Certified correlations of a spin-(½, ½, 3/2, ½) Heisenberg strip with four sites and one pentagon per cell

Each cell n ∈ ℤ has spins aₙ, bₙ, cₙ and dₙ of lengths ½, ½, 3/2 and ½ (ħ = 1), and

H = Σₙ [aₙ·bₙ + dₙ·aₙ₊₁ + aₙ·aₙ₊₁ + bₙ·cₙ + cₙ·dₙ].

Bound the mean of O = aₙ·aₙ₊₁, averaged over n, in every ground state, and then other correlations.

Bounds, including those on probabilities, are rounded outwards (lower ones down, upper ones up). Widths and probabilities come from the printed bounds.

The spectrum of O runs from −0.75 to 0.25. A matrix-product state of bond dimension χ = 48 has energy at most U = −3.0612 per cell. A ground state of H is a trial state for H + tΣₙO, so if that operator's energy is at least L(t), then t⟨O⟩ ≥ L(t) − U.

For t = −0.5, that operator is the sum of the translates of

K = a₁·b₁ + d₁·a₂ + 0.5 a₁·a₂ + b₁·c₁ + c₁·d₁.

The sectors of K begin at −(11 + 4√10)/8 ≈ −2.9561 for total spin ½, −2.862 for 3/2, −0.771 for 5/2 and 2.125 for 7/2. So ⟨O⟩ ≤ (−2.957 + 3.0612)/(−0.5) ≤ −0.208.

Averaged over translations, any state's density matrix on the consecutive sites a₁, b₁, c₁, d₁, a₂, b₂, c₂, d₂, a₃ (written a₁…a₃) has equal marginals on its first and last five spins. Minimizing the energy over all such matrices, at round values of t picked with hindsight from the optimization below, gives:

t | L(t) | ⟨O⟩
−1 | −2.934 | ≤ −0.127
−0.5 | −2.910 | ≤ −0.302
−0.2 | −3.0384 | ≤ −0.114
2 | −4.071 | ≥ −0.505
5 | −5.546 | ≥ −0.497
10 | −8.031 | ≥ −0.497

With t optimized for each side, and shown rounded, the interval closes as follows. Each row rests on separate certificates, which are not printed. At infinite t, H drops out, which leaves a bound on O alone, such as an end of its spectrum. Widths are fractions of the operator's spectral range.

best cluster tried of each length, by L(0) | L(0) | best t (lower, upper) | ⟨O⟩ | width | time
a₁…a₂ | −3.321 | ∞, −0.602 | −0.75 to −0.296 | 45% | 0.07 s
a₁…b₂ | −3.317 | ∞, −0.602 | −0.75 to −0.296 | 45% | 0.1 s
a₁…c₂ | −3.310 | ∞, −0.61 | −0.75 to −0.301 | 45% | 0.3 s
c₁…b₃ | −3.308 | ∞, −0.611 | −0.75 to −0.309 | 44% | 0.4 s
a₁…a₃ | −3.126 | 6.8, −0.594 | −0.497 to −0.322 | 18% | 1 s

Without any U, a₁…a₃ allows −0.501 to 0.25; with U = −1.93 (χ = 1), −0.501 to 0.25; with U = −2.902 (χ = 2), −0.501 to −0.057; with U = −3.043 (χ = 4), −0.499 to −0.291.

The same method bounds other means. The last two columns, from the density matrix that gives L(0) and from the trial state, are uncertified.

operator | spectral range | proved on a₁…a₃ | width | at L(0) | trial state
aₙ·bₙ | 1 | −0.311 to 0.051 | 36% | −0.135 | −0.128
aₙ·aₙ₊₁ | 1 | −0.497 to −0.322 | 18% | −0.441 | −0.385
bₙ·cₙ | 2 | −1.25 to −1.062 | 9.4% | −1.207 | −1.210
aₙ·cₙ | 2 | −0.391 to 0.495 | 44% | 0.160 | 0.147
bₙ·dₙ | 1 | 0.165 to 0.25 | 8.5% | 0.228 | 0.229
dₙ·bₙ₊₁ | 1 | −0.167 to 0.172 | 34% | 0.053 | 0.047
aₙ·dₙ | 1 | −0.141 to 0.144 | 29% | 0.009 | 0.006
cₙ·bₙ₊₁ | 2 | −0.607 to 0.570 | 59% | −0.192 | −0.160
bₙ·bₙ₊₁ | 1 | −0.231 to 0.180 | 41% | 0.036 | 0.025

These averages over n have consequences. The spins aₙ and aₙ₊₁ are entangled for at least some n, as −0.322 < −0.25, the limit for separable states, and form a singlet with mean probability 57.2 to 74.7%. The spins bₙ and cₙ are entangled for at least some n, as −1.062 < −0.75. The signs of ⟨aₙ·bₙ⟩, ⟨aₙ·cₙ⟩, ⟨dₙ·bₙ₊₁⟩, ⟨aₙ·dₙ⟩, ⟨cₙ·bₙ₊₁⟩ and ⟨bₙ·bₙ₊₁⟩ stay open.